A wire network of six cells at flux 2/5 per square

· 1 2 ·
3 4 5 6
3 · · ·

Equal digits mark the unit squares of one cell, and thin wires follow the cells' outlines. With f = 2/5 flux quanta per square, bound the lowest eigenvalue λ of (−i d/ds − a)², where a is the vector potential along a wire and junctions are Kirchhoff. In a superconductor, λ sets the Little–Parks shift of Tc.

Bounds are rounded outwards (lower ones down, upper ones up). Percentages come from the printed bounds.

From the picture's lower left corner, the junctions are at A(2, 3), B(1, 2), C(2, 2), D(3, 2), E(1, 1), F(2, 1), G(3, 1). A ring of length P whose flux is δ from an integer costs at least (2πδ/P)². Share out each wire's kinetic energy among rings:

cells enclosed | wires | P | flux | level | share | share×level ≥
1 | AB AC BC | 4 | 2/5 | π²/25 | 1/4 | 0.0986
2 | AC AD CD | 4 | 2/5 | π²/25 | 1/4 | 0.0986
3 | BE BE′ | 6 | 4/5 | π²/225 | 1/4 | 0.0109
4 | BC BE CF EF | 4 | 2/5 | π²/25 | 1/4 | 0.0986
5 | CD CF DG FG | 4 | 2/5 | π²/25 | 1/4 | 0.0986
6 | DG DG′ | 4 | 2/5 | π²/25 | 1/4 | 0.0986
1, 3, 4 | AB AC BE′ CF EF | 10 | 8/5 | 4π²/625 | 1/2 | 0.0315
3, 4, 5 | BC BE′ CD DG EF FG | 10 | 8/5 | 4π²/625 | 1/4 | 0.0157

No wire's shares may exceed 1 in all, and each wire collects share×level from every ring through it. The phase θ is for later.

wire | cells beside it | ℓ | θ = 2πf∫x dy | share used | cost per probability
AB | 1 | 2 | −4π/5 | 3/4 | 0.0986 + 0.0315 = 0.1301
AC | 1, 2 | 1 | −8π/5 | 1 | 0.0986 + 0.0986 + 0.0315 = 0.2287
AD | 2 | 2 | −12π/5 | 1/4 | 0.0986
BC | 1, 4 | 1 | 0 | 3/4 | 0.0986 + 0.0986 + 0.0157 = 0.2129
BE | 3, 4 | 1 | −4π/5 | 1/2 | 0.0109 + 0.0986 = 0.1095
BE′ | 3 | 5 | 4π/5 | 1 | 0.0109 + 0.0315 + 0.0157 = 0.0581
CD | 2, 5 | 1 | 0 | 3/4 | 0.0986 + 0.0986 + 0.0157 = 0.2129
CF | 4, 5 | 1 | −8π/5 | 1 | 0.0986 + 0.0986 + 0.0315 = 0.2287
DG | 5, 6 | 1 | −12π/5 | 3/4 | 0.0986 + 0.0986 + 0.0157 = 0.2129
DG′ | 6 | 3 | −16π/5 | 1/4 | 0.0986
EF | 4 | 1 | 0 | 1 | 0.0986 + 0.0315 + 0.0157 = 0.1458
FG | 5 | 1 | 0 | 1/2 | 0.0986 + 0.0157 = 0.1143

The cheapest wire bounds the whole, so λ ≥ 0.0581, set by BE′. From above, London's trial state has constant modulus. If its phase winds (1, 0, 1, 0, 1, 0) times around the cells, its loop currents 2πj obey Kirchhoff's equations, with lengths as resistances and winding − flux as the source:

4j₁ − j₂ − j₄ = 1 − 2/5
−j₁ + 4j₂ − j₅ = −2/5
6j₃ − j₄ = 1 − 4/5
−j₁ − j₃ + 4j₄ − j₅ = −2/5
−j₂ − j₄ + 4j₅ − j₆ = 1 − 2/5
−j₅ + 4j₆ = −2/5

Thus j ≈ (0.13271, −0.03810, 0.02816, −0.03106, 0.11489, −0.07128), and Σj×(right side) ≈ 0.21037. Times 4π², over the total length 20, this gives λ ≤ 0.4153. The windings (0, 0, 1, 0, 1, 0) give the next-lowest value, 0.4705.

Solving on each wire gives an exact count. The levels below k² number Σ⌊kℓ/π⌋ plus the negative pivots of the Hermitian matrix with diagonal Σ cot kℓ and off-diagonals −Σexp(iθ)/sin kℓ.

Here every kℓ is below π, so only the pivots count.

k | pivots, A to G | count
0.4389 | 3.79, 3.93, 6.27, 4.38, 0.951, 1.07, 0.0032 | 0
0.439 | 3.79, 3.92, 6.26, 4.37, 0.948, 1.06, −0.046 | 1

The count gives 0.192633 ≤ λ ≤ 0.192721. The rings reach 30% of that upper bound, and London's exceeds it by 115%.

The three methods at this and other fields:

flux f | rings' bound, best shares | λ | London's bound | windings
1/20 | 0.0113 | 0.0183 to 0.0184 | 0.0185 | (0, 0, 0, 0, 0, 0)
1/10 | 0.0453 | 0.0728 to 0.0729 | 0.0737 | (0, 0, 0, 0, 0, 0)
1/5 | 0.116 | 0.241 to 0.242 | 0.290 | (0, 0, 1, 0, 0, 0)
3/10 | 0.127 | 0.249 to 0.250 | 0.390 | (0, 0, 1, 0, 1, 0)
2/5 | 0.0605 | 0.192633 to 0.192721 | 0.416 | (1, 0, 1, 0, 1, 0)
1/2 | 0.112 | 0.166 to 0.167 | 0.425 | (0, 1, 1, 1, 0, 1)